Casimir inequalities for the spin-(5/2, ½, 5/2) Heisenberg trimerized chain

Each cell n ∈ ℤ has spins aₙ, bₙ and cₙ of lengths 5/2, ½ and 5/2 (ħ = 1), and

H = Σₙ [4 (aₙ·bₙ + bₙ·cₙ) + cₙ·aₙ₊₁].

Bound the ground-state energy per cell, e, in exact rationals by adding angular momenta.

Bounds and percentage ranges are rounded outwards (lower ends down, upper ends up), but a fraction's decimal after ≈ is rounded to the nearest. The gap and percentages come from the printed bounds.

Averaged over n, let x = ⟨aₙ·bₙ + bₙ·cₙ⟩/2 and y = ⟨cₙ·aₙ₊₁⟩, so that e = 8x + y. A block here is two groups of spins, with one coupling inside each and one between them. The pairs in a group of total length A add up to [A(A + 1) − Σs(s + 1)]/2, and groups of lengths A ≥ B have a scalar product in [−B(A + 1), AB]. A block's lowest level, averaged over its images under the lattice's symmetries, is a linear inequality on the means, and a linear program combines these.

Single bonds give x ≥ −7/4 and y ≥ −35/4, so e ≥ −14 − 35/4 = −91/4 = −22.75.

Blocks of three spins:
- b₁·(a₁ + c₁) ≥ −½×(5 + 1), so x ≥ −3/2 (the last optimum had −7/4).
- c₁·(b₁ + a₂) ≥ −5/2×(3 + 1), so x + y ≥ −10 (was −21/2).
Then e = 7x + (x + y) ≥ −21/2 − 10 = −41/2 = −20.5. An optimal point is x = −3/2, y = −17/2. Such blocks of four, five or six gain nothing in x and y alone.

All two-group blocks of up to six among seven consecutive spins (ordered a₁, b₁, c₁, a₂, …), with 12 unknowns, stay at −41/2.

From above, take products of blocks in which two groups at full length are coupled to their least total spin. The projection theorem gives the moments, and a bond between blocks has their product. Periods of 1, 2 and 3 cells were searched.
- Single spins, repeated every two cells: point a₁, c₁, b₂ up and b₁, a₂, c₂ down. Then x = −5/4 and y = −25/4, so e ≤ −65/4 = −16.25.
- Pairs: nothing lower was found.
- Up to five spins, repeated every two cells: couple a₁ + c₁ (spin 5) with b₁ to total spin 9/2, pointing up, so that, for example, ⟨a₁·b₁⟩ = −3/2, ⟨aᶻ₁⟩ = 27/11 and ⟨bᶻ₁⟩ = −9/22; likewise a₂ + c₂ with b₂, pointing down. Then x = −3/2 and y = −729/121, so e ≤ −2181/121 ≈ −18.0248.

Numerically, locally translation-invariant density matrices on 7 spins certify e ≥ −19.739 (5 s for the best cluster tried), and a matrix-product state of bond dimension 32 certifies e ≤ −19.450 (2 s). The gap between the rational bounds −41/2 and −2181/121 is 2.48, about 13% of |e| ≈ 19.450. By the numerical bounds, the rational lower bound's own error is 30 to 43% of that gap.

The matrix-product state has x = −1.4487 and y = −7.8606 (uncertified). Its excess over −41/2, which includes its own error, is the sum of each inequality's slack times its multiplier:

inequality | slack | multiplier | product
x ≥ −3/2 | 0.0513 | 7 | 0.3591
x + y ≥ −10 | 0.6907 | 1 | 0.6907

These products, from the rounded means, add up to 1.0498.

With coupling J on the y bonds, e = 8x + Jy. The inequalities above give:

J | optimal x, y | e ≥
0 to 8 | −3/2, −17/2 | −12 − (17/2)J
8 to 16 | −5/4, −35/4 | −10 − (35/4)J